Free energy of a spin-1/2 Heisenberg cluster on a ring of 10

Quantum spins a, b, c, d, e, f, g, h, i, j of size 1/2 have H = ΣJ S·S′ = a·b + a·j + b·c + c·d + d·e + e·f + f·g + g·h + h·i + i·j. With ħ and Boltzmann's constant 1, bound F = −T ln Z at T = 1.

Bounds are rounded outwards (lower ones down, upper ones up), and the gaps between them come from the printed numbers.

There are 2¹⁰ = 1024 states. With X = S(S + 1) = 3/4, the means mₙ of Hⁿ over them are m₁ = 0, m₂ = ΣJ²XX′/3 = (10×(3/4)²)/3 = 15/8 and, with no triangles, m₃ = −ΣJ³XX′/6 = −(10×(3/4)²)/6 = −15/16. Exact integer traces give the next ones as 75/8, −225/16, 1215/16, −25095/128.

Adding angular momenta, b·(a + c) ≥ −1, j·(a + i) ≥ −1, d·(c + e) ≥ −1, f·(e + g) ≥ −1 and h·(g + i) ≥ −1, so H ≥ −5. Parallel spins give the ceiling 5/2.

Z/1024 is the mean over the spectrum of φ(x) = exp(−x), whose derivatives alternate in sign. A Gauss, Radau or Lobatto rule replaces the spectrum by a few weighted nodes with the same first K moments. It fixes none, one or both of those two ends as nodes, and the others are the roots of an orthogonal polynomial. By Hermite's remainder it overestimates Z if it has a node at −5, and otherwise underestimates it.
K = 2: Radau gives (3/43) φ(−5) + (40/43) φ(3/8) ≈ 10.35 + 0.64, so F ≥ −9.329.
   Radau gives (10/13) φ(−3/4) + (3/13) φ(5/2) ≈ 1.628 + 0.019, so F ≤ −7.430.
K = 3: Lobatto gives (9/316) φ(−5) + 0.8014 φ(−6/17) + (33/194) φ(5/2) ≈ 4.227 + 1.141 + 0.014, so F ≥ −8.615.
   Gauss, from the roots of 8x² + 4x − 15, gives 0.4102 φ((−1 − √31)/4) + 0.5898 φ((−1 + √31)/4) ≈ 2.119 + 0.188, so F ≤ −7.767.
K = 4: Radau, from the roots of 132x² − 26x − 213, gives (69/6434) φ(−5) + 0.51183 φ(−1.1756) + 0.4774 φ(1.373) ≈ 1.592 + 1.658 + 0.121, so F ≥ −8.147.
   Radau, from the roots of 36x² + 64x − 33, gives 0.2379 φ((−16 − √553)/18) + 0.6641 φ((−16 + √553)/18) + (69/704) φ(5/2) ≈ 2.137 + 0.437 + 0.008, so F ≤ −7.880.
K = 5: Lobatto, from the roots of 2188x² + 2220x − 2595, gives 0.0053896 φ(−5) + 0.33424 φ(−1.7087) + 0.58301 φ(0.69410) + 0.077360 φ(5/2) ≈ 0.800 + 1.846 + 0.291 + 0.006, so F ≥ −8.011.
   Gauss, from the roots of 184x³ + 260x² − 790x − 315, gives 0.11810 φ(−2.7485) + 0.5688 φ(−0.3661) + 0.3131 φ(1.702) ≈ 1.845 + 0.820 + 0.057, so F ≤ −7.932.
K = 6: Radau, from the roots of 2573x³ + 1183x² − 10564x − 447, gives 0.002675 φ(−5) + 0.1894 φ(−2.250) + 0.5553 φ(−0.04213) + 0.2526 φ(1.832) ≈ 0.397 + 1.797 + 0.579 + 0.040, so F ≥ −7.966.
   Radau, from the roots of 272x³ + 796x² − 436x − 843, gives 0.06667 φ(−3.122) + 0.4461 φ(−0.9034) + 0.4331 φ(1.099) + 0.05410 φ(5/2) ≈ 1.513 + 1.101 + 0.144 + 0.004, so F ≤ −7.947.

Twenty traces took 0.6 s. Gaps are relative to −T ln 1024 − F, which is 1.02 at the last row's midpoint, and K = 11 is skipped.
K | F ≥ | F ≤ | gap
6 | −7.966 | −7.947 | 1.9%
7 | −7.9568 | −7.9525 | 0.42%
8 | −7.95440 | −7.95358 | 0.080%
9 | −7.95398 | −7.95383 | 0.015%
10 | −7.953901 | −7.953876 | 0.0025%
12 | −7.95388572 | −7.95388521 | 5.0×10⁻⁵%
For the lower bound at K = 6, the bond-by-bond floor −15/2 gives −8.002, and the floor −4.52 from a certified diagonalization gives −7.962.

The susceptibility has χT = tr M²e^(−H/T)/Z, with M = ΣSᶻ. The same rules bound that trace, on the spectrum weighted by M², and it is divided by the opposite bound on Z. The mean of M² over all states is ΣX/3 = 5/2, that of M²H is (2/9)ΣJXX′ = 5/4, and higher powers of H give 75/16, 65/16, 625/32, 855/64. With K = 12:
T | F ≥ | F ≤ | χT ≥ | χT ≤
4 | −27.970 | −27.969 | 2.189 | 2.190
2 | −14.363 | −14.362 | 1.889 | 1.890
1 | −7.954 | −7.953 | 1.365 | 1.366
1/2 | −5.387 | −5.385 | 0.718 | 0.721
1/4 | −4.71 | −4.64 | 0.23 | 0.42